Exactly solvable pieces for the spin-1 Heisenberg model on the triangle-decorated square-octagon lattice, J = (−1, 1/3, 1, 1/2)

Spins 1 sit on the infinite square-octagon lattice with an extra site joined to both ends of every bond. Its 2D cell has ten sites (A1 to A4, B1 to B4, C1, C2), and A4(0,−1) is A4 shifted by (0,−1) cells. Each cell's 18 bonds form four symmetry classes:
class 1, J₁ = −1: A1–A2, A1–A3, A2–A4, A3–A4 (original bonds, making squares)
class 2, J₂ = 1/3: A1–B1, A1–B4, A2–B1, A2–B3, A3–B2, A3–B4, A4–B2, A4–B3 (making octagons)
class 3, J₃ = 1: A1–A4(0,−1), A2–A3(−1,0) (original bonds, making dimers)
class 4, J₄ = 1/2: A1–C1, A2–C2, A3–C2(1,0), A4–C1(0,1) (making three-site paths)
H = Σ J Sᵢ·Sⱼ counts each bond once, with ħ = 1. Bound the ground-state energy per site, e.

Decimal bounds are rounded outwards (lower ones down, upper ones up). Gaps and percentages come from the printed numbers.

Let cₖ be the mean of ⟨S·S⟩ over class k. The classes have 2/5, 4/5, 1/5 and 2/5 bonds per site, so e = −(2/5)c₁ + (4/15)c₂ + (1/5)c₃ + (1/5)c₄. An operator inequality on a small piece, averaged over its symmetry copies, constrains c₁, c₂, c₃ and c₄ in any state. Minimizing e under such constraints gives a lower bound. A piece's sites are numbered as listed, and a sum of spins shares its letter with its quantum number.

Single bonds allow −2 ≤ c₁, c₂, c₃, c₄ ≤ 1, so e ≥ −26/15, with the optimum c = (1, −2, −2, −2).

Stars.
(a) On the three-arm star {A1, B1, C1, A4(0,−1)}, K = S₂+S₃+S₄ and T = S₁+K give S₁·K = (1/2)T(T+1) − (1/2)K(K+1) − 1, with minimum −4 at (K, T) = (3, 2) (next −3 at (2, 1), then −2 at (1, 0)). Its bonds 1–2 (class 2), 1–4 (class 3) and 1–3 (class 4) give c₂ + c₃ + c₄ ≥ −4, which the last optimum's −6 violates.
(b) On the four-arm star {A1, B1, B4, C1, A4(0,−1)}, K = S₂+S₃+S₄+S₅ and T = S₁+K give S₁·K = (1/2)T(T+1) − (1/2)K(K+1) − 1, with minimum −5 at (K, T) = (4, 3) (next −4 at (3, 2), then −3 at (2, 1)). Its bonds 1–2, 1–3 (class 2), 1–5 (class 3) and 1–4 (class 4) give 2c₂ + c₃ + c₄ ≥ −5, which the last optimum's −8 violates.
By c₁ ≤ 1, (a) and (b), e = (2/5)(−c₁) + (2/15)(c₂ + c₃ + c₄) + (1/15)(2c₂ + c₃ + c₄) ≥ −2/5 − 8/15 − 1/3 = −19/15, now at c = (1, −1, −2, −1).

Simplices.
(c) On the triangle {A1, C1, A4(0,−1)}, T = S₁+S₂+S₃ gives S₁·S₂ + S₁·S₃ + S₂·S₃ = (1/2)T(T+1) − 3, with minimum −3 at T = 0 (next −2 at 1, then 0 at 2). Its bonds 1–3 (class 3) and 1–2, 2–3 (class 4) give c₃ + 2c₄ ≥ −3, which the last optimum's −4 violates.
The new optimum also rests on a piece of an earlier kind.
(d) The three-arm star {A1, B1, B4, A4(0,−1)} has the levels of (a). Its bonds 1–2, 1–3 (class 2) and 1–4 (class 3) give 2c₂ + c₃ ≥ −4, which the last optimum's −4 just meets.
By c₁ ≤ 1, (d), (b) and (c), e = (2/5)(−c₁) + (1/15)(2c₂ + c₃) + (1/15)(2c₂ + c₃ + c₄) + (1/15)(c₃ + 2c₄) ≥ −2/5 − 4/15 − 1/3 − 1/5 = −6/5, now at c = (1, −3/2, −1, −1).

Complete multipartite pieces gain nothing, as c = (1, −3/2, −1, −1) still satisfies the one inequality kept for these pieces: 4c₁ ≥ −6, from equal weights on the square {A1, A4, A2, A3} (opposite corners first).

Pieces with weighted inner bonds.
(e) On the triangle {C1, A1, A4(0,−1)}, K = S₂+S₃ and T = S₁+K give S₁·K + 2S₂·S₃ = (1/2)T(T+1) + (1/2)K(K+1) − 5, with minimum −4 at (K, T) = (0, 1) and (1, 0) (next −3 at (1, 1), then −1 at (1, 2) and (2, 1)). Its bonds 2–3 (class 3) and 1–2, 1–3 (class 4), counted with their weights, give 2c₃ + 2c₄ ≥ −4, which the last optimum's −4 just meets.
(f) On the 5-site piece {A1, B1, B4, C1, A4(0,−1)}, K = S₄+S₅, L = S₂+S₃+K and T = S₁+L give 2S₁·L + S₄·S₅ = T(T+1) − L(L+1) + (1/2)K(K+1) − 4, with minimum −9 at (K, L, T) = (1, 3, 2) and (2, 4, 3) (next −8 at (0, 2, 1)). Its bonds 1–2, 1–3 (class 2), 1–5 (class 3) and 1–4, 4–5 (class 4), counted with their weights, give 4c₂ + 2c₃ + 3c₄ ≥ −9, which the last optimum's −11 violates.
By c₁ ≤ 1, (d), (e) and (f), e = (2/5)(−c₁) + (2/45)(2c₂ + c₃) + (1/30)(2c₃ + 2c₄) + (2/45)(4c₂ + 2c₃ + 3c₄) ≥ −2/5 − 8/45 − 2/15 − 2/5 = −10/9, now at c = (1, −7/6, −5/3, −1/3).

Trial states give upper bounds.
Point the spins in a plane, with A1 at 0°, A2 at 0°, A3 at 0°, A4 at 0°, B1 at 180°, B2 at 180°, B3 at 180°, B4 at 180°, C1 at 90°, C2 at 90°, and turn them by 150° and 150° per cell along the two axes. Then c₁ = cos 0°, c₂ = cos 180°, c₃ = cos 150° and c₄ = (1/2)cos 90° + (1/2)cos 120°, so e ≤ −0.8898.
Put B1, B2, B3 and B4 down and A1, A2, A3, A4, C1 and C2 up, reversing with each step along the first or second axis. Then 0 of 4, 8 of 8, 2 of 2 and 2 of 4 bonds are antiparallel, so c = (1, −1, −1, 0) and e ≤ −13/15 < −0.8666.
On each antiparallel bond, with i up and j down, now apply exp(−2iθ SˣᵢSʸⱼ), and write s = sin θ, u = cos θ. These gates commute, and a partner of spin S shortens a site's mean spin by u^(2S). Summing 2S over a site's partners gives m = 6 (A1, A2), 8 (A3, A4), 4 (B1, B2, B3, B4) and 2 (C1, C2). With g = uᵐ⁻¹, a gated bond's ⟨S·S⟩ is multiplied by gᵢgⱼ + s(gᵢ + gⱼ), and any other's by u^(2S) for each partner that its ends don't share:
  c₁ = (1/4)u⁸ + (1/2)u¹⁰ + (1/4)u¹²
  c₂ = −(1/2)u⁸ − (1/2)u¹⁰ − su³ − (1/2)su⁵ − (1/2)su⁷
  c₃ = −u¹² − su⁵ − su⁷
  c₄ = (1/2)u⁴ − (1/2)u⁸ − (1/2)su − (1/2)su⁷
At s = 0.12, c ≈ (0.9301, −1.1691, −1.1464, −0.1027) and e ≤ −0.9336.

Each row keeps the pieces above it, except in the last column. Gaps run from the exact fractions above to the −0.9336 of the gated state, relative to its magnitude.
pieces added | inequalities kept for these pieces (the strongest for each left side) | e ≥ | gap | e ≥ from these and single bonds
single bonds | 8 | −1.7334 | 86% | −1.7334
stars | 29 | −1.2667 | 36% | −1.2667
simplices | 2 | −1.2000 | 29% | −1.4334
complete multipartite pieces | 1 | −1.2000 | 29% | −1.7334
pieces with weighted inner bonds | 93 | −1.1112 | 19% | −1.1334
The last column also rests on:
  for simplices, e = (2/5)(−c₁) + (4/15)c₂ + (1/10)c₃ + (1/10)(c₃ + 2c₄) ≥ −2/5 − 8/15 − 1/5 − 3/10 = −43/30
  for pieces with weighted inner bonds, e = (2/5)(−c₁) + (1/15)c₃ + (1/15)(4c₂ + 2c₃ + 3c₄) ≥ −2/5 − 2/15 − 3/5 = −17/15
Of the inequalities kept in all rows together, 118 aren't printed above, as no bound in the table needs them.

So −1.1112 ≤ e ≤ −0.9336. The gated state leaves slack 0.0699 in c₁ ≤ 1, 0.5154 in (d), 1.5018 in (e) and 1.7227 in (f). Multiplied by 2/5, 2/45, 1/30 and 2/45, that is 16%, 13%, 28% and 43% of the gap of 0.1776. With e ≤ −0.9336, single bonds and the lettered inequalities force c₁ ≥ 0.556; c₂ ≤ −0.501; −1.998 ≤ c₄ ≤ 0.666.

Varying J₂ alone also uses:
  2c₂ ≥ −3, from equal weights on the two-arm star {A1, B1, B4}
The bound is then a broken line:
J₂ | optimal c | e ≥
0 to 1/2 | (1, −7/6, −5/3, −1/3) | −4/5 − (14/15)J₂
1/2 to 2 | (1, −3/2, −1, −1/3) | −2/3 − (6/5)J₂